The order of the levels of a well behind a barrier

In the continuum in three dimensions, H = −∇² + V(r) (ħ = 1, mass ½), with V(r) = 40(r² − 2)e^(−r²/2). A level's label starts with its number of radial nodes plus one. In what order do the lowest levels come, and how short a proof does each step have?

Bounds are rounded outwards (lower ones down, upper ones up), and each staircase's heights away from the curve that it bounds, sometimes with an extra margin. Gaps between levels come from the printed numbers.

At a fixed energy ε, the reduced radial function obeys w″ = Qw, with Q = ℓ(ℓ + 1)/r² + (V − ε). By Sturm's theorem its zeros count the sector's levels below ε, and raising Q can only remove zeros. So a staircase above Q can prove that one level is below ε, and a staircase below Q that the next is above. The table lists consecutive levels from a validated integration, with the running number of states, not counting spin. It then gives the gap to the next level, between the middles of their intervals and relative to the lower one's binding energy, a separating ε, and the fewest steps found for the two staircases, with at most 60 each and round radii.

level | E between | states | gap | ε | steps
1s | −54.62 and −54.61 | 1 | 29% | −47 | 4 + 2
1p | −38.74 and −38.73 | 4 | 35% | −32 | 8 + 5
2s | −25.00 and −24.99 | 5 | 4.9% | – | none found
1d | −23.77 and −23.76 | 10 | 50% | −18 | 8 + 8
2p | −11.93 and −11.92 | 13 | 18% | −10.4 | 44 + 60
1f | −9.811 and −9.810 | 20 | 85% | −6 | 10 + 9
3s | −1.438 and −1.437 | 21 | 91% | – | none found
2d | −0.1264 and −0.1263 | 26 | – | – | –

Three of these pairs of staircases are written out below. On a step of height ±k², let a be k times its length. Then y = w′/w becomes k(y + k tanh a)/(k + y tanh a) for +k², and k(y − k tan a)/(k + y tan a) for −k². w starts at zero, and the last step adds a zero if it's entered with y < −k. A wall is an infinitely high step, which starts w at zero or ends the count. Each row gives the radius where a step ends, its height (proved in interval arithmetic), a, the new y and the zeros so far. The proof itself uses unrounded a and y.

For 1p < −32, Q = 2/r² + 32 + (40r² − 80)e^(−0.5r²), and a staircase above Q must give at least one zero:
r | height | a | y | zeros
0.11 | wall | – | ∞ | 0
0.205 | 118.3 | 1.033 | 14.03 | 0
0.3 | 3 | 0.1645 | 6.167 | 0
0.57 | −18.7 | 1.168 | −0.9142 | 0
0.69 | −11.8 | 0.4122 | −2.734 | 0
0.84 | −1.5 | 0.1837 | −5.062 | 0
1.15 | 19.6 | 1.372 | 220.4 | 1
∞ | 43.4 | – | k ≈ 6.588 | 1

For 2s > −32, Q = 32 + 40(r² − 2)e^(−0.5r²), and a staircase below Q must give at most one zero:
r | height | a | y | zeros
0.55 | −48.1 | 3.814 | 8.702 | 1
0.69 | −26.4 | 0.7193 | 1.692 | 1
0.82 | −16.1 | 0.5216 | −0.4943 | 1
0.97 | −6 | 0.3674 | −1.558 | 1
∞ | 5.5 | – | k ≈ 2.345 | 1

For 1d < −18, Q = 6/r² + 18 + (40r² − 80)e^(−0.5r²), and a staircase above Q must give at least one zero:
r | height | a | y | zeros
0.21 | wall | – | ∞ | 0
0.33 | 77.6 | 1.057 | 11.23 | 0
0.44 | 1.5 | 0.1347 | 5.114 | 0
0.71 | −16.5 | 1.097 | −0.8116 | 0
0.83 | −10.4 | 0.3870 | −2.369 | 0
0.96 | −2.6 | 0.2096 | −3.945 | 0
1.2 | 11.3 | 0.8068 | −7.858 | 0
∞ | 30.4 | – | k ≈ 5.514 | 1

For 2p > −18, Q = 2/r² + 18 + (40r² − 80)e^(−0.5r²), and a staircase below Q must give at most one zero:
r | height | a | y | zeros
0.14 | 41.5 | 0.9019 | 8.982 | 0
0.23 | −20.1 | 0.4035 | 3.810 | 0
0.7 | −37.5 | 2.878 | 6.562 | 1
0.82 | −25.2 | 0.6024 | 1.638 | 1
0.93 | −17 | 0.4535 | −0.3115 | 1
1.05 | −9.2 | 0.3640 | −1.527 | 1
1.2 | −0.9 | 0.1423 | −2.161 | 1
∞ | 8.4 | – | k ≈ 2.898 | 1

For 1f < −6, Q = 12/r² + 6 + (40r² − 80)e^(−0.5r²), and a staircase above Q must give at least one zero:
r | height | a | y | zeros
0.275 | wall | – | ∞ | 0
0.4 | 90.6 | 1.190 | 11.46 | 0
0.49 | 13.1 | 0.3257 | 6.311 | 0
0.58 | −6.4 | 0.2277 | 3.628 | 0
0.81 | −14.4 | 0.8728 | −0.4186 | 0
0.9 | −10.9 | 0.2971 | −1.487 | 0
0.99 | −6.7 | 0.2330 | −2.433 | 0
1.1 | −1.3 | 0.1254 | −3.525 | 0
1.3 | 7.8 | 0.5586 | −5.858 | 0
∞ | 20 | – | k ≈ 4.472 | 1

For 3s > −6, Q = 6 + 40(r² − 2)e^(−0.5r²), and a staircase below Q must give at most two zeros:
r | height | a | y | zeros
0.44 | −74.1 | 3.788 | 11.42 | 1
0.56 | −59.6 | 0.9264 | 0.3853 | 1
0.87 | −51.7 | 2.229 | 10.41 | 2
0.97 | −28.1 | 0.5301 | 3.394 | 2
1.05 | −20.5 | 0.3622 | 1.307 | 2
1.15 | −14.7 | 0.3834 | −0.2103 | 2
1.25 | −8 | 0.2828 | −1.055 | 2
1.4 | −2.1 | 0.2174 | −1.639 | 2
∞ | 5.3 | – | k ≈ 2.302 | 2